A ladder of bounds on the lowest ¹A₁, ³B₂ and ³A₁ levels of two electrons on charges 3/2, 3/2 and 1 (equilateral triangle, R = 1.25 bohr)

Two electrons move in the continuum around fixed point charges: X(1), X(2) and X(3) form an equilateral triangle of side R, where R = 1.25. In atomic units Ĥ = h₁ + h₂ + 1/r₁₂, with h = −∇²/2 − (3/2)/r_X(1) − (3/2)/r_X(2) − 1/r_X(3). Energies omit the Coulomb energy among the centres, 2·(3/2)/1.25 + (9/4)/1.25 = 4.2. The point group is C2v, with X(1) at (0, 0.63, −0.27), X(2) at (0, −0.63, −0.27) and X(3) at (0, 0, 0.81). In each of the sectors ¹A₁ (totally symmetric), ³B₂ (transforming like y) and ³A₁, the levels are E₀ ≤ E₁ ≤ …, with each multiplet counted once. Enclose E₀.

Bounds are rounded outwards (lower ones and ρ down, upper ones up). Percentage gaps come from the printed numbers.

The simplest bound unites the centres. With the hydrogen-like g_A = −∇²/2 − 4/r_A, h = (3/8)g_X(1) + (3/8)g_X(2) + (1/4)g_X(3), so dropping the repulsion and filling each g's shells gives at least −16 for singlets (1s²) and −10 for triplets (1s 2s). The states of h below −0.37 are counted by the eigenvalues above 1 of its Birman–Schwinger kernel. Expanding that in 1518 Sturmians, with a bound on the rest, shows that eigenvalue number 31 is at most 0.951, so there are only 30: 13×a₁ + 7×b₂ + 7×b₁ + 3×a₂. Gaussian orbitals |i⟩ approximate those, and 4×a₁ + 2×b₂ + a₂ + 2×b₁ more allow for correlation. Bounds on their residuals prove h ≥ Σ eᵢ|i⟩⟨i| − 0.37(1 − P), where P projects on all 39. These are the main ones used below, with their radius about the centre of charge, their mean inverse distance from each kind of centre (which shows where they sit) and their e:

orbital | √⟨r²⟩ | ⟨1/r_X(1)⟩ | ⟨1/r_X(3)⟩ | e
1a₁ | 0.956 | 1.31 | 1.02 | −3.464
1b₂ | 1.34 | 1.18 | 0.71 | −2.166
2a₁ | 1.51 | 0.77 | 1.16 | −1.897
3a₁ | 2.5 | 0.54 | 0.48 | −1.267
2b₂ | 2.8 | 0.49 | 0.47 | −0.954
4a₁ | 2.7 | 0.50 | 0.49 | −0.952
3b₂ | 3.2 | 0.44 | 0.37 | −0.879
5a₁ | 2.9 | 0.41 | 0.42 | −0.854

¹A₁ has 17·18/2 (a₁⊗a₁) + 9·10/2 (b₂⊗b₂) + 9·10/2 (b₁⊗b₁) + 4·5/2 (a₂⊗a₂) = 253 configurations. ³B₂ has 17·9 (a₁⊗b₂) + 9·4 (b₁⊗a₂) = 189 configurations. ³A₁ has 17·16/2 (a₁⊗a₁) + 9·8/2 (b₂⊗b₂) + 9·8/2 (b₁⊗b₁) + 4·3/2 (a₂⊗a₂) = 214 configurations. Without repulsion a configuration has its bare energy, the sum of its e. A state with an electron outside P is only known to lie above −3.464 − 0.37 = −3.834, a ceiling on every bound from these orbitals. Bazley's projection restores part of the repulsion: by Cauchy–Schwarz, 1/r₁₂ is at least the operator that is (Q r₁₂ Q)⁻¹ on a set Q of configurations and 0 elsewhere, so that replacement lowers every level.

Alone in Q, a configuration is lifted by 1/⟨r₁₂⟩, which is less than its true ⟨1/r₁₂⟩, while the others stay at their bare energies. The lowest few are:

sector | configuration | bare | ⟨r₁₂⟩ | bare + 1/⟨r₁₂⟩ | ⟨1/r₁₂⟩
¹A₁ | (1a₁)² | −3.464 − 3.464 = −6.928 | 1.231 | −6.12 | 1.06
¹A₁ | 1a₁ 2a₁ | −3.464 − 1.897 = −5.361 | 1.482 | −4.69 | 0.893
¹A₁ | 1a₁ 3a₁ | −3.464 − 1.267 = −4.731 | 2.482 | −4.33 | 0.555
¹A₁ | 1a₁ 4a₁ | −3.464 − 0.952 = −4.416 | 2.589 | −4.03 | 0.493
³B₂ | 1a₁ 1b₂ | −3.464 − 2.166 = −5.630 | 1.745 | −5.06 | 0.660
³B₂ | 1a₁ 2b₂ | −3.464 − 0.954 = −4.418 | 2.819 | −4.06 | 0.427
³B₂ | 1a₁ 3b₂ | −3.464 − 0.879 = −4.343 | 3.107 | −4.02 | 0.387
³B₂ | 1b₂ 2a₁ | −2.166 − 1.897 = −4.063 | 1.924 | −3.54 | 0.604
³A₁ | 1a₁ 2a₁ | −3.464 − 1.897 = −5.361 | 1.833 | −4.82 | 0.631
³A₁ | 1a₁ 3a₁ | −3.464 − 1.267 = −4.731 | 2.538 | −4.34 | 0.456
³A₁ | 1a₁ 4a₁ | −3.464 − 0.952 = −4.416 | 2.607 | −4.03 | 0.459
³A₁ | 1a₁ 5a₁ | −3.464 − 0.854 = −4.318 | 2.892 | −3.97 | 0.407

With Q made of all configurations of the lowest orbitals (36 s in all), each sector's first two levels are bounded as follows:

orbitals | size of Q in ¹A₁ | E₀ ≥ | E₁ ≥ | size of Q in ³B₂ | E₀ ≥ | E₁ ≥ | size of Q in ³A₁ | E₀ ≥ | E₁ ≥
1 | 1 | −6.116 | −5.361 | 0 | −5.630 | −4.418 | 0 | −5.361 | −4.731
2 | 2 | −6.098 | −5.361 | 1 | −5.057 | −4.418 | 0 | −5.361 | −4.731
3 | 4 | −6.087 | −4.731 | 2 | −5.057 | −4.418 | 1 | −4.816 | −4.731
4 | 5 | −6.083 | −4.731 | 2 | −5.057 | −4.418 | 1 | −4.816 | −4.731
6 | 10 | −6.064 | −4.678 | 6 | −5.044 | −4.343 | 4 | −4.806 | −4.416
9 | 18 | −6.062 | −4.673 | 13 | −5.038 | −4.067 | 9 | −4.803 | −4.334
13 | 34 | −6.058 | −4.657 | 21 | −5.037 | −4.066 | 21 | −4.795 | −4.331
30 | 153 | −6.049 | −4.649 | 112 | −5.031 | −4.061 | 123 | −4.789 | −4.321
34 | 187 | −6.045 | −4.634 | 144 | −5.025 | −4.056 | 153 | −4.785 | −4.320
39 | 253 | −5.999 | −4.607 | 189 | −5.004 | −4.049 | 214 | −4.766 | −4.308

For a normalized ψ of K symmetrized correlated Gaussians, λ = ⟨Ĥ⟩ is an upper bound and r = (Ĥ − λ)ψ is the residual. If λ < ρ ≤ E₁, then (Ĥ − E₀)(Ĥ − ρ) ≥ 0, which gives Temple's E₀ ≥ λ − ‖r‖²/(ρ − λ). Even with half its kinetic energy, h is certified to stay above −4.7. So with T the electrons' kinetic energy and any s > 0, Ĥ + c ≥ (T + s)/2 for c = 9.4 + s/2. Dividing the product by Ĥ + c discounts the residual's short wavelengths, and gives the weighted bound E₀ ≥ λ − μ(ρ + c)/(ρ − λ) for a certified μ ≥ 2⟨r|(T + s)⁻¹|r⟩. Both norms are rounded up far enough to cover the rounding of λ.

¹A₁ has ρ = −4.607, s = 2 and c = 10.4:

K | λ | ‖r‖² | μ | Temple's bound | weighted bound | seconds
4 | −5.925 | 2.42 | 0.0694 | −7.77 | −6.231 | 0.3
8 | −5.9457 | 1.51 | 0.0237 | −7.08 | −6.0483 | 0.6
16 | −5.9551 | 0.780 | 0.00443 | −6.534 | −5.9742 | 1.5
32 | −5.95667 | 0.428 | 0.000799 | −6.274 | −5.96010 | 3.8
64 | −5.956955 | 0.165 | 8.68×10⁻⁵ | −6.080 | −5.957328 | 9.4
128 | −5.9569852 | 0.0635 | 9.44×10⁻⁶ | −6.0041 | −5.9570258 | 25
256 | −5.95698805 | 0.0263 | 1.26×10⁻⁶ | −5.9765 | −5.95699346 | 87

In the last row ρ − λ = 1.34998805, so the weighted bound subtracts 1.26×10⁻⁶·5.793/1.34998805 ≤ 0.00000541.

³B₂ has ρ = −4.049, s = 2 and c = 10.4:

K | λ | ‖r‖² | μ | Temple's bound | weighted bound | seconds
4 | −4.949 | 2.44 | 0.0784 | −7.67 | −5.503 | 0.2
8 | −4.980 | 1.37 | 0.0249 | −6.46 | −5.150 | 0.5
16 | −4.9905 | 0.812 | 0.00560 | −5.853 | −5.0283 | 1.5
32 | −4.99261 | 0.430 | 0.000811 | −5.449 | −4.99807 | 3.0
64 | −4.992908 | 0.180 | 0.000108 | −5.184 | −4.993635 | 7.9
128 | −4.9929460 | 0.0783 | 1.45×10⁻⁵ | −5.0759 | −4.9930436 | 23
256 | −4.9929504 | 0.0283 | 2.17×10⁻⁶ | −5.0230 | −4.9929650 | 82

In the last row ρ − λ = 0.9439504, so the weighted bound subtracts 2.17×10⁻⁶·6.351/0.9439504 ≤ 0.0000146.

³A₁ has ρ = −4.308, s = 2 and c = 10.4:

K | λ | ‖r‖² | μ | Temple's bound | weighted bound | seconds
4 | −4.685 | 2.39 | 0.125 | −11.03 | −6.705 | 0.3
8 | −4.733 | 1.64 | 0.0425 | −8.60 | −5.343 | 0.6
16 | −4.750 | 0.897 | 0.00953 | −6.78 | −4.882 | 1.5
32 | −4.7540 | 0.525 | 0.00197 | −5.94 | −4.7810 | 3.3
64 | −4.75475 | 0.213 | 0.000266 | −5.232 | −4.75838 | 8.0
128 | −4.754846 | 0.0962 | 3.51×10⁻⁵ | −4.971 | −4.755325 | 23
256 | −4.7548576 | 0.0313 | 6.01×10⁻⁶ | −4.8250 | −4.7549396 | 79

In the last row ρ − λ = 0.4468576, so the weighted bound subtracts 6.01×10⁻⁶·6.092/0.4468576 ≤ 0.0000820.

Here are the lower bounds together. In brackets is each one's gap to the best upper bound, relative to the ionization energy (the ion's ground energy, from a separate trial function, less this level's upper bound: −3.463 + 5.956 = 2.493 for ¹A₁, −3.463 + 4.992 = 1.529 for ³B₂, −3.463 + 4.754 = 1.291 for ³A₁).

method | ¹A₁ | ³B₂ | ³A₁
united centres | −16 (403%) | −10 (327%) | −10 (406%)
bare | −6.928 (39%) | −5.630 (42%) | −5.361 (47%)
Bazley, one configuration | −6.116 (6.4%) | −5.057 (4.2%) | −4.816 (4.7%)
Bazley, 39 orbitals | −5.999 (1.7%) | −5.004 (0.72%) | −4.766 (0.86%)
Temple | −5.9765 (0.78%) | −5.0230 (2.0%) | −4.8250 (5.4%)
weighted | −5.95699346 (0.00022%) | −4.9929650 (0.00095%) | −4.7549396 (0.0064%)
E₀ ∈ | [−5.95699346, −5.95698805] | [−4.9929650, −4.9929504] | [−4.7549396, −4.7548576]

³B₂ − ¹A₁ is in [0.96402305, 0.96404306], and the first row whose bound on ³B₂ proves that order is "bare". ³A₁ − ¹A₁ is in [1.20204845, 1.20213586], and the first row whose bound on ³A₁ proves that order is "bare". Adding 4.2 for the centres puts ¹A₁ above −1.757, at least 0.493 above separated centres with one 1s electron on a charge 3/2 and one 1s electron on another charge 3/2 (−9/8 − 9/8 = −2.25). Adding 4.2 for the centres puts ³B₂ above −0.793, at least 1.457 above separated centres with one 1s electron on a charge 3/2 and one 1s electron on another charge 3/2. The lowest triplet is ³B₂, as the same methods give ³A₁ ≥ −4.7549396, ³B₁ ≥ −4.474 and ³A₂ ≥ −3.971. The last trial functions have these means, which are not bounds (Σ runs over the electrons, and equivalent centres are averaged):

state | kinetic energy | r₁₂ | 1/r₁₂ | Σ1/r_X(1) | Σ1/r_X(3)
¹A₁ | 2.590 | 1.42 | 0.888 | 2.479 | 1.998
³B₂ | 3.209 | 1.88 | 0.610 | 2.375 | 1.687
³A₁ | 2.713 | 2.01 | 0.575 | 1.993 | 2.063